Does a stack of three dielectric layers reflect at every angle up to 90°?

An infinite stack of period 1 has thicknesses d = 0.1, 0.5 and 0.4 and permittivities ε = 20, 2.5 and 16. Let ν be the period over the vacuum wavelength, and λ = (2πν)². Light that has angle θ in vacuum obeys −(p u′)′ = λ w u, with p = 1 and w = ε − sin²θ for TE waves, or p = 1/ε and w = 1 − sin²θ/ε for TM waves. The first gap runs from ν₁ to ν₂. Is any frequency in it for both polarizations and all θ ≤ 90°?

Bounds are rounded outwards (lower ones down, upper ones up). Percentages come from the printed numbers.

As θ grows w falls, so by min–max every edge rises, and only ν₂ at 0° and ν₁ at 90° matter. At 0° the two polarizations have the same bands, so start there with TE. The edges are the two lowest antiperiodic eigenvalues λⱼ = 1/xⱼ, and by Hadamard's theorem the period's transfer matrix has (2 + tr T)/4 = Π(1 − λxⱼ). A layer with r = d/p, m = wd and φ² = λrm multiplies (u, pu′) by [[cos φ, r sin φ/φ], [−λm sin φ/φ, cos φ]]. The running product T is a power series with exact rational coefficients, shown here cut short and rounded:

through layer | r | m | T₁₁ | T₁₂ | T₂₁ | T₂₂
1 | 0.1 | 2 | 1 − 0.1λ + 0.0016667λ² | 0.1 − 0.0033333λ | −2λ + 0.066667λ² | 1 − 0.1λ + 0.0016667λ²
2 | 0.5 | 1.25 | 1 − 1.4125λ + 0.18669λ² | 0.6 − 0.13667λ | −3.25λ + 0.946875λ² | 1 − 0.5375λ + 0.066380λ²
3 | 0.4 | 6.4 | 1 − 3.9925λ + 3.2012λ² | 1 − 1.2903λ | −9.65λ + 16.878λ² | 1 − 5.6575λ + 3.5405λ²

The full, unrounded product has
(2 + tr T)/4 ≈ 1 − 2.4125 λ + 1.685422 λ² − 0.4567828 λ³ + 0.06586603 λ⁴ − 0.005899043 λ⁵ + …

The xⱼ are the Green's operator's eigenvalues, all positive, and Newton's identities give its traces sₙ = Σ xⱼⁿ:
s₁ = Σr Σm/4 = 1×9.65/4 = 2.4125
s₂ ≈ 2.4125 s₁ − 1.685422 × 2 ≈ 2.449312
s₃ ≈ 2.4125 s₂ − 1.685422 s₁ + 0.4567828 × 3 ≈ 3.213233
s₄ ≈ 2.4125 s₃ − 1.685422 s₂ + 0.4567828 s₁ − 0.06586603 × 4 ≈ 4.462325
s₅ ≈ 2.4125 s₄ − 1.685422 s₃ + 0.4567828 s₂ − 0.06586603 s₁ + 0.005899043 × 5 ≈ 6.339102

Since x₁ ≤ s₁, ν₁ ≥ 0.102 (Lyapunov, Krein). The ratio sₙ/sₙ₋₁ bounds x₁ from below, being a weighted mean of the xⱼ. Likewise the roots of (s₃ − xs₂)(s₅ − xs₄) = (s₄ − xs₃)² are Ritz values, and bound x₁ and x₂ from below. From these s₂ to s₅, x² − 1.96433x + 0.755122 ≈ 0, so x₁ ≥ 1.4399 and x₂ ≥ 0.524. Each leaves less of s₅ for the other: x₁⁵ + x₂⁵ ≤ s₅, with x₂ ≤ x₁, gives x₁ ≤ 1.4450 and x₂ ≤ 0.684. The exact traces confirm all four. Without rounding, in terms of ν = 1/(2π√x), and ending at other traces, against a true gap of about 0.075064 (uncertified, from the roots of 2 + tr T):

last trace | ν₁ | ν₂ | share of the gap proved
1 | ≥ 0.102 | ≥ 0.144 | none
2 | [0.127, 0.158] | ≥ 0.151 | none
3 | [0.1310, 0.1390] | ≥ 0.160 | 28.0%
4 | [0.1320, 0.1343] | [0.171, 0.322] | 48.9%
5 | [0.13240, 0.13264] | [0.192, 0.220] | 79.1%
6 | [0.132460, 0.132477] | [0.2041, 0.2093] | 95.4%
7 | [0.1324650, 0.1324661] | [0.20697, 0.20779] | 99.3%
8 | [0.1324653, 0.1324655] | [0.20744, 0.20757] | 99.9%
9 | [0.1324653, 0.1324654] | [0.207515, 0.207536] | 99.98%

For TM at 90°:

through layer | r | m | T₁₁ | T₁₂ | T₂₁ | T₂₂
1 | 2 | 0.095 | 1 − 0.095λ + 0.0015042λ² | 2 − 0.063333λ | −0.095λ + 0.0030083λ² | 1 − 0.095λ + 0.0015042λ²
2 | 1.25 | 0.3 | 1 − 0.40125λ + 0.036358λ² | 3.25 − 0.63521λ | −0.395λ + 0.068071λ² | 1 − 0.8825λ + 0.081676λ²
3 | 6.4 | 0.375 | 1 − 4.1293λ + 2.2047λ² | 9.65 − 12.743λ | −0.77λ + 0.84254λ² | 1 − 3.3013λ + 2.1064λ²

The full, unrounded product has
(2 + tr T)/4 ≈ 1 − 1.857625 λ + 1.077773 λ² − 0.2447140 λ³ + 0.02957182 λ⁴ − 0.002219042 λ⁵ + …

s₁ = Σr Σm/4 = 9.65×0.77/4 = 1.857625
s₂ ≈ 1.857625 s₁ − 1.077773 × 2 ≈ 1.295225
s₃ ≈ 1.857625 s₂ − 1.077773 s₁ + 0.2447140 × 3 ≈ 1.138086
s₄ ≈ 1.857625 s₃ − 1.077773 s₂ + 0.2447140 s₁ − 0.02957182 × 4 ≈ 1.054478
s₅ ≈ 1.857625 s₄ − 1.077773 s₃ + 0.2447140 s₂ − 0.02957182 s₁ + 0.002219042 × 5 ≈ 1.005348

From these s₂ to s₅, x² − 1.44678x + 0.457126 ≈ 0, so x₁ ≥ 0.98061 and x₂ ≥ 0.466. Then x₁ ≤ 0.99666 and x₂ ≤ 0.630. The exact traces confirm all four. Without rounding, in terms of ν = 1/(2π√x), and ending at other traces, against a true gap of about 0.05537:

last trace | ν₁ | ν₂ | share of the gap proved
1 | ≥ 0.116 | ≥ 0.165 | none
2 | [0.149, 0.191] | ≥ 0.177 | none
3 | [0.155, 0.170] | ≥ 0.181 | 19.9%
4 | [0.1581, 0.1644] | [0.186, 0.384] | 39.0%
5 | [0.1594, 0.1608] | [0.200, 0.234] | 70.8%
6 | [0.15981, 0.15995] | [0.2118, 0.2176] | 93.6%
7 | [0.1598611, 0.1598710] | [0.21470, 0.21556] | 99.0%
8 | [0.1598644, 0.1598653] | [0.21515, 0.21529] | 99.8%
9 | [0.1598647, 0.1598649] | [0.215224, 0.215243] | 99.98%

So ν₁ at 90° lies in [0.1598647, 0.1598649] for TM, and nine traces likewise put it in [0.13731, 0.13732] for TE, against [0.207515, 0.207536] for ν₂ at 0°. Hence 0.1598649 < ν < 0.207515 is in the gap throughout, which is 63% of the gap proved at 0°.